Ground state of a quantum graph with four independent loops and five Dirichlet ends

The wires are AB, AC, BD, BE, BH, CF, CG, DE, DF, EG, FH, AO, CO, EO, GO, HO of length 1. On each, the Hamiltonian is −d²/dx². At an end marked O, ψ = 0. At the vertices A to H, ψ is continuous and its outgoing slopes add up to zero. Bound the lowest level λ₁.

Bounds are rounded outwards (lower ones down, upper ones up), and the tabulated energies are rounded up. Gaps come from the printed bounds.

The total length is 16, and every point has two routes to O that share no wire, so rearrangement onto an interval gives λ₁ ≥ π²/256 ≥ 0.0385.

The torsion function w solves −w″ = 1. Its vertex values, named after the vertices, obey Σ(own − neighbour's)/ℓ = Σℓ/2, summed over a vertex's wires, of lengths ℓ:

6A − 2B − 2C = 3
−A + 4B − D − E − H = 2
−A + 4C − F − G = 2
−2B + 6D − 2E − 2F = 3
−B − D + 4E − G = 2
−2C − 2D + 6F − 2H = 3
−2C − 2E + 6G = 3
−2B − 2F + 6H = 3

So (A, B, C, D, E, F, G, H) = (1772, 2466, 1821, 2681, 2037, 2511, 1629, 2002)/686.

wire | ℓ | w, with x from the first end | maximum | ∫w | ∫w²
AB | 1 | 886/343 + 1037x/686 − x²/2 | 3.595 at B | 3.172 | 10.15
AC | 1 | 886/343 + 4x/7 − x²/2 | 2.746 at x = 4/7 | 2.702 | 7.30
BD | 1 | 1233/343 + 279x/343 − x²/2 | 3.926 at x = 279/343 | 3.835 | 14.72
BE | 1 | 1233/343 − 43x/343 − x²/2 | 3.595 at B | 3.365 | 11.36
BH | 1 | 1233/343 − 121x/686 − x²/2 | 3.595 at B | 3.340 | 11.19
CF | 1 | 1821/686 + 1033x/686 − x²/2 | 3.660 at F | 3.241 | 10.59
CG | 1 | 1821/686 + 151x/686 − x²/2 | 2.679 at x = 151/686 | 2.598 | 6.76
DE | 1 | 383/98 − 43x/98 − x²/2 | 3.908 at D | 3.522 | 12.48
DF | 1 | 383/98 + 173x/686 − x²/2 | 3.940 at x = 173/686 | 3.868 | 14.96
EG | 1 | 291/98 − 65x/686 − x²/2 | 2.969 at E | 2.755 | 7.62
FH | 1 | 2511/686 − 83x/343 − x²/2 | 3.660 at F | 3.373 | 11.42
AO | 1 | 886/343 − 1429x/686 − x²/2 | 2.583 at A | 1.375 | 2.45
CO | 1 | 1821/686 − 739x/343 − x²/2 | 2.655 at C | 1.411 | 2.58
EO | 1 | 291/98 − 121x/49 − x²/2 | 2.969 at E | 1.568 | 3.19
GO | 1 | 1629/686 − 643x/343 − x²/2 | 2.375 at G | 1.271 | 2.09
HO | 1 | 143/49 − 237x/98 − x²/2 | 143/49 at H | 1.543 | 3.09

For a positive function, the least value of −w″/w is a lower bound (Barta), so λ₁ ≥ 1/max w ≥ 0.2538. As a trial state, w gives λ₁ ≤ ∫w/∫w² ≈ 42.94/132.0, at most 0.3254.

Grounding one more vertex (ψ = 0 there) gives a lowest level of at most λ₂. The new torsion function peaks at 3.029 for A, 1.954 for B, 2.834 for C, 1.751 for D, 2.389 for E, 2.181 for F, 3.167 for G and 128/49 for H. With D grounded it has A = 3579/2254, B = 1808/1127, C = 1870/1127, E = 409/322, F = 3545/2254, G = 1664/1127, H = 251/161 and peaks on AC, so Barta gives λ₂ ≥ 0.571.

With more digits, the energy of w is 42.938/131.96 ≈ 0.32539, and its variance is 16/131.96 − 0.32539² ≈ 0.01537. Temple's bound is 0.32539 − 0.01537/(0.571 − 0.32539), so λ₁ ≥ 0.2628, above Barta's 0.2538. Each further step solves −v″ = w and replaces w by v. The table gives its energy and variance, and Temple's bound both with λ₂ ≥ 0.571 and with λ₂ ≥ 1.48, which an exact count of levels proves.

step | upper | variance | lower, with 0.571 | with 1.48 | smaller gap/upper | time so far
1 | 0.3254 | 0.01537 | 0.2628 | 0.3120 | 4.1% | <1 ms
2 | 0.32193 | 0.000149 | 0.32133 | 0.32180 | 0.040% | 3 ms
3 | 0.32182226 | 5.9×10⁻⁶ | 0.3217985 | 0.3218171 | 0.0016% | 5 ms
4 | 0.321817585 | 2.64×10⁻⁷ | 0.32181652 | 0.32181735 | 7.3×10⁻⁵% | 7 ms